Barta's bound for the Heisenberg model on a polyhedron of 8 quadrilaterals and 3 hexagons

For 16 spins 1/2, H = Σ Sᵢ·Sⱼ over 25 bonds: the path 1–2–…–16, 1–4, 1–6, 2–11, 3–14, 4–15, 5–8, 7–10, 9–12, 9–16, 13–16. Bound the lowest energy E with total Sᶻ = 0, and the step from E to the lowest energy with Sᶻ = 1.

Bounds are rounded outwards (lower ones down, upper ones up) unless marked “about”. Errors and the step's range come from the printed bounds.

Rotating the sublattice {1,3,5,7,9,11,13,15} by π about z (Marshall) makes every exchange element −1/2, so E ≥ min Hψ/ψ for any ψ > 0 on the 12,870 configurations with 8 spins down. By Lieb–Mattis the ground state has spin (8 − 8)/2 = 0, so E is its energy. If a counts antiparallel bonds, ψ = 1 has Hψ/ψ = 6.25 − a. As a is at most 25 and averages 25×2×8×8/(16×15) = 40/3, −18.75 ≤ E ≤ −7.083.

Take ψ = tᵃ with t = 1.3. Exchanging an antiparallel bond's spins adds −½t^(the change in a) to the diagonal energy. The worst configuration at each a:
a | configurations | down spins of the worst | Hψ/ψ
25 | 2 | {1,3,5,7,9,11,13,15} | −6.25 − ½(17t⁻⁴ + 8t⁻⁵) ≥ −10.304
21 | 38 | {1,3,6,8,9,11,13,15} | −4.25 − ½(4 + 2t⁻¹ + 2t⁻² + 4t⁻³ + 9t⁻⁴) ≥ −10.097
20 | 50 | {1,4,5,7,9,11,13,15} | −3.75 − ½(t⁵ + 2 + 6t⁻² + 7t⁻⁴ + 4t⁻⁵) ≥ −10.146
19 | 144 | {2,3,5,6,9,10,13,15} | −3.25 − ½(7 + 4t⁻¹ + 2t⁻² + 2t⁻³ + 4t⁻⁴) ≥ −10.036
18 | 328 | {1,4,7,8,9,11,13,15} | −2.75 − ½(t³ + t² + t + 4 + 4t⁻² + 3t⁻³ + 4t⁻⁴) ≥ −9.910
17 | 568 | {2,4,5,7,10,12,13,15} | −2.25 − ½(4t + 8 + 4t⁻² + t⁻⁴) ≥ −10.209
16 | 1108 | {3,4,5,7,9,11,12,15} | −1.75 − ½(t⁵ + t⁴ + 6 + t⁻¹ + 3t⁻² + 2t⁻³ + 2t⁻⁴) ≥ −10.112
15 | 1656 | {3,4,5,7,10,11,13,15} | −1.25 − ½(2t⁵ + 8 + 4t⁻² + t⁻⁴) ≥ −10.322
14 | 1988 | {1,3,4,5,9,10,12,13} | −0.75 − ½(t⁵ + 2t² + 2t + 9) ≥ −10.097
13 | 2364 | {4,5,6,10,11,12,14,15} | −0.25 − ½(3t⁴ + 4t + 6) ≥ −10.135
12 | 1834 | {2,3,6,7,8,12,13,14} | 0.25 − ½(t⁵ + 3t⁴ + 2t + 6) ≥ −10.191
11 | 1448 | {1,4,5,6,11,12,13,15} | 0.75 − ½(2t⁵ + 2t⁴ + 2t² + 5) ≥ −10.010
10 | 632 | {1,2,6,7,10,11,13,14} | 1.25 − ½(2t⁵ + 2t⁴ + 4t² + 2) ≥ −9.700
9 | 526 | {1,2,4,5,6,11,12,13} | 1.75 − ½(t⁵ + 3t⁴ + t³ + 3t² + t) ≥ −8.675
8 | 62 | {1,2,3,4,9,10,11,12} | 2.25 − ½(4t⁴ + 4t³) ≥ −7.857
7 | 112 | {1…6,11,12} | 2.75 − ½(t⁵ + 4t⁴ + t³ + t²) ≥ −6.763
6 | 4 | {1,4…10} | 3.25 − ½(2t⁴ + 4t³) ≥ −4.001
5 | 6 | {1…8} | 3.75 − ½(2t⁵ + 3t⁴) ≥ −4.248
So E ≥ −10.322. Raising t worsens the row a = 15, and lowering it a = 25. Numerically, those values of a hold 7.6% and 13% of the true state's weight.

For comparison, H is the sum of the stars of 3 and 4 bonds around {1,3,5,7,9,11,13,15}, with the minima −(3 + 2)/4 and −(4 + 2)/4, so E ≥ −7×1.25 − 1.5 = −10.25.

The eigenvector certifies −9.42757 ≤ E ≤ −9.42756. Barta's and Rayleigh's bounds, each optimized, with parameters counted after symmetry and errors relative to that upper end:
  tᵃ (1 parameter): −10.313 (9.4%) and −9.143 (3.0%)
  a factor per bond (8 parameters, 0.1 s): −10.195 (8.1%) and −9.164 (2.8%)
  + pairs at distance 2 (19 parameters, 0.1 s): −10.122 (7.4%) and −9.272 (1.7%)
  + all pairs (32 parameters, 0.6 s): −9.873 (4.7%) and −9.331 (1.0%)
Rayleigh's best t is about 1.409, and at its unrounded value Barta's bound is about −13.2.

With 7 spins down, such functions give [−9.415, −8.889]. So by them alone the singlet–triplet gap lies between −9.415 + 9.331 = −0.084 and −8.889 + 9.873 = 0.984, which doesn't even show its sign. That sector's eigenvector certifies [−8.92918, −8.92917], and the two eigenvectors narrow the difference to [0.49838, 0.4984].